A ground-state mean from energy bounds: an Ising model with transverse fields on some sites on the complete bipartite graph of 3 + 3 sites

Each site has a spin ½ with Pauli matrices X, Y, Z, and a string is a product of these. Enclose ⟨O⟩ in any ground state, for
  (a) H = −3Z₁Z₄ − 3Z₁Z₅ − 3Z₁Z₆ − 3Z₂Z₄ − 3Z₂Z₅ − 3Z₂Z₆ − 3Z₃Z₄ − 3Z₃Z₅ − 3Z₃Z₆ − X₁ − 2X₆
    O = X₁ + X₆
  (b) H = 3Z₁Z₄ + Z₁Z₅ + Z₁Z₆ + Z₂Z₄ + Z₂Z₅ + Z₂Z₆ + Z₃Z₄ + Z₃Z₅ + Z₃Z₆ − 2X₁ − 2X₄
    O = X₁ + X₄

Bounds are rounded outwards (lower ones down, upper ones up). Percentages come from the rounded numbers as printed.

(a) For an upper bound, start from the uniform mixture with Z₁Z₄ = Z₃Z₄ = Z₁Z₅ = Z₂Z₅ = Z₂Z₆ = 1. With c = cos θ and s = sin θ, U = exp(iθG/2) has U†PU = cP + i·sPG if P anticommutes with G. Apply U for
  G = Z₂Y₆, c₁ = 40/41, s₁ = −9/41
Only products of the fixed strings have nonzero means in the starting state, so ⟨Z₁Z₄⟩ = ⟨Z₁Z₅⟩ = ⟨Z₂Z₄⟩ = ⟨Z₂Z₅⟩ = ⟨Z₃Z₄⟩ = ⟨Z₃Z₅⟩ = 1, ⟨Z₁Z₆⟩ = ⟨Z₂Z₆⟩ = ⟨Z₃Z₆⟩ = c₁ = 40/41, ⟨X₁⟩ = 0, ⟨X₆⟩ = −s₁ = 9/41. This gives ⟨H⟩ = −3 − 3 − 3·(40/41) − 3 − 3 − 3·(40/41) − 3 − 3 − 3·(40/41) − 2·(9/41) = −1116/41 ≤ −27.2195.

If K = H + λO has ⟨K⟩ ≥ L in every state, then in a ground state λ⟨O⟩ is at least L minus the trial energy.

For λ = 1, K = −3Z₁Z₄ − 3Z₁Z₅ − 3Z₁Z₆ − 3Z₂Z₄ − 3Z₂Z₅ − 3Z₂Z₆ − 3Z₃Z₄ − 3Z₃Z₅ − 3Z₃Z₆ − X₆. On any set of mutually anticommuting strings P, Σ⟨P⟩² ≤ 1, because the operator Σ⟨P⟩P has the mean Σ⟨P⟩² and squares to that same number. These inequalities can be added with weights. The weighted sets
  1 × {Z₁Z₄}
  1 × {Z₂Z₄}
  1 × {Z₃Z₄}
  1 × {Z₁Z₅}
  1 × {Z₂Z₅}
  1 × {Z₃Z₅}
  1 × {Z₁Z₆, X₆}
  1 × {Z₂Z₆, X₆}
  1 × {Z₃Z₆, X₆}
add up to ⟨Z₁Z₄⟩² + ⟨Z₁Z₅⟩² + ⟨Z₁Z₆⟩² + ⟨Z₂Z₄⟩² + ⟨Z₂Z₅⟩² + ⟨Z₂Z₆⟩² + ⟨Z₃Z₄⟩² + ⟨Z₃Z₅⟩² + ⟨Z₃Z₆⟩² + 3⟨X₆⟩² ≤ 9. By Cauchy–Schwarz, with each squared coupling divided by its coefficient in that sum,
  ⟨K⟩² ≤ 9·(9 + 9 + 9 + 9 + 9 + 9 + 9 + 9 + 9 + 1/3) = 732,
so ⟨O⟩ ≥ (−√732 + 27.2195) ≥ 0.164.

For λ = −1, K = −3Z₁Z₄ − 3Z₁Z₅ − 3Z₁Z₆ − 3Z₂Z₄ − 3Z₂Z₅ − 3Z₂Z₆ − 3Z₃Z₄ − 3Z₃Z₅ − 3Z₃Z₆ − 2X₁ − 3X₆. The weighted sets
  1 × {Z₁Z₄, X₁}
  1 × {Z₂Z₄}
  1 × {Z₃Z₄}
  1 × {Z₁Z₅, X₁}
  1 × {Z₂Z₅}
  1 × {Z₃Z₅}
  1 × {Z₁Z₆, X₆}
  1 × {Z₂Z₆, X₆}
  1 × {Z₃Z₆, X₆}
add up to ⟨Z₁Z₄⟩² + ⟨Z₁Z₅⟩² + ⟨Z₁Z₆⟩² + ⟨Z₂Z₄⟩² + ⟨Z₂Z₅⟩² + ⟨Z₂Z₆⟩² + ⟨Z₃Z₄⟩² + ⟨Z₃Z₅⟩² + ⟨Z₃Z₆⟩² + 2⟨X₁⟩² + 3⟨X₆⟩² ≤ 9. By Cauchy–Schwarz,
  ⟨K⟩² ≤ 9·(9 + 9 + 9 + 9 + 9 + 9 + 9 + 9 + 9 + 4/2 + 9/3) = 774,
so ⟨O⟩ ≤ (√774 − 27.2195) ≤ 0.602.

Hence 0.164 ≤ ⟨O⟩ ≤ 0.602, which is 11% of [−2, 2]. Numerically (uncertified) ⟨O⟩ ≈ 0.329.

(b) For an upper bound, start from the uniform mixture with Z₁Z₄ = Z₃Z₄ = Z₁Z₅ = Z₂Z₅ = Z₂Z₆ = −1. Apply U in turn for
  G = Z₁Y₄, c₁ = 12/13, s₁ = 5/13
  G = Y₁Z₅, c₂ = 12/13, s₂ = 5/13
Then ⟨Z₁Z₄⟩ = −c₁c₂ = −144/169, ⟨Z₁Z₅⟩ = ⟨Z₁Z₆⟩ = −c₂ = −12/13, ⟨Z₂Z₄⟩ = ⟨Z₃Z₄⟩ = −c₁ = −12/13, ⟨Z₂Z₅⟩ = ⟨Z₂Z₆⟩ = ⟨Z₃Z₅⟩ = ⟨Z₃Z₆⟩ = −1, ⟨X₁⟩ = s₂ = 5/13, ⟨X₄⟩ = s₁ = 5/13. This gives ⟨H⟩ = 3·(−144/169) − 12/13 − 12/13 − 12/13 − 1 − 1 − 12/13 − 1 − 1 − 2·(5/13) − 2·(5/13) = −1992/169 ≤ −11.7869.

For λ = 1, K = 3Z₁Z₄ + Z₁Z₅ + Z₁Z₆ + Z₂Z₄ + Z₂Z₅ + Z₂Z₆ + Z₃Z₄ + Z₃Z₅ + Z₃Z₆ − X₁ − X₄. The weighted sets
  3 × {Z₁Z₄, X₁}
  3 × {Z₁Z₄, X₄}
  2 × {Z₂Z₄, X₄}
  2 × {Z₃Z₄, X₄}
  2 × {Z₁Z₅, X₁}
  2 × {Z₂Z₅}
  2 × {Z₃Z₅}
  2 × {Z₁Z₆, X₁}
  2 × {Z₂Z₆}
  2 × {Z₃Z₆}
add up to 6⟨Z₁Z₄⟩² + 2⟨Z₁Z₅⟩² + 2⟨Z₁Z₆⟩² + 2⟨Z₂Z₄⟩² + 2⟨Z₂Z₅⟩² + 2⟨Z₂Z₆⟩² + 2⟨Z₃Z₄⟩² + 2⟨Z₃Z₅⟩² + 2⟨Z₃Z₆⟩² + 7⟨X₁⟩² + 7⟨X₄⟩² ≤ 22. By Cauchy–Schwarz,
  ⟨K⟩² ≤ 22·(9/6 + 1/2 + 1/2 + 1/2 + 1/2 + 1/2 + 1/2 + 1/2 + 1/2 + 1/7 + 1/7) = 891/7,
so ⟨O⟩ ≥ (−√(891/7) + 11.7869) ≥ 0.504.

For λ = −3/2, K = 3Z₁Z₄ + Z₁Z₅ + Z₁Z₆ + Z₂Z₄ + Z₂Z₅ + Z₂Z₆ + Z₃Z₄ + Z₃Z₅ + Z₃Z₆ − (7/2)X₁ − (7/2)X₄. The weighted sets
  4 × {Z₁Z₄, X₁}
  4 × {Z₁Z₄, X₄}
  3 × {Z₂Z₄, X₄}
  3 × {Z₃Z₄, X₄}
  3 × {Z₁Z₅, X₁}
  2 × {Z₂Z₅}
  2 × {Z₃Z₅}
  3 × {Z₁Z₆, X₁}
  2 × {Z₂Z₆}
  2 × {Z₃Z₆}
add up to 8⟨Z₁Z₄⟩² + 3⟨Z₁Z₅⟩² + 3⟨Z₁Z₆⟩² + 3⟨Z₂Z₄⟩² + 2⟨Z₂Z₅⟩² + 2⟨Z₂Z₆⟩² + 3⟨Z₃Z₄⟩² + 2⟨Z₃Z₅⟩² + 2⟨Z₃Z₆⟩² + 10⟨X₁⟩² + 10⟨X₄⟩² ≤ 28. By Cauchy–Schwarz,
  ⟨K⟩² ≤ 28·(9/8 + 1/3 + 1/3 + 1/3 + 1/2 + 1/2 + 1/3 + 1/2 + 1/2 + (49/4)/10 + (49/4)/10) = 5803/30,
so ⟨O⟩ ≤ (√(5803/30) − 11.7869)/(3/2) ≤ 1.415.

Hence 0.504 ≤ ⟨O⟩ ≤ 1.415, which is 23% of [−2, 2]. Numerically ⟨O⟩ ≈ 0.809.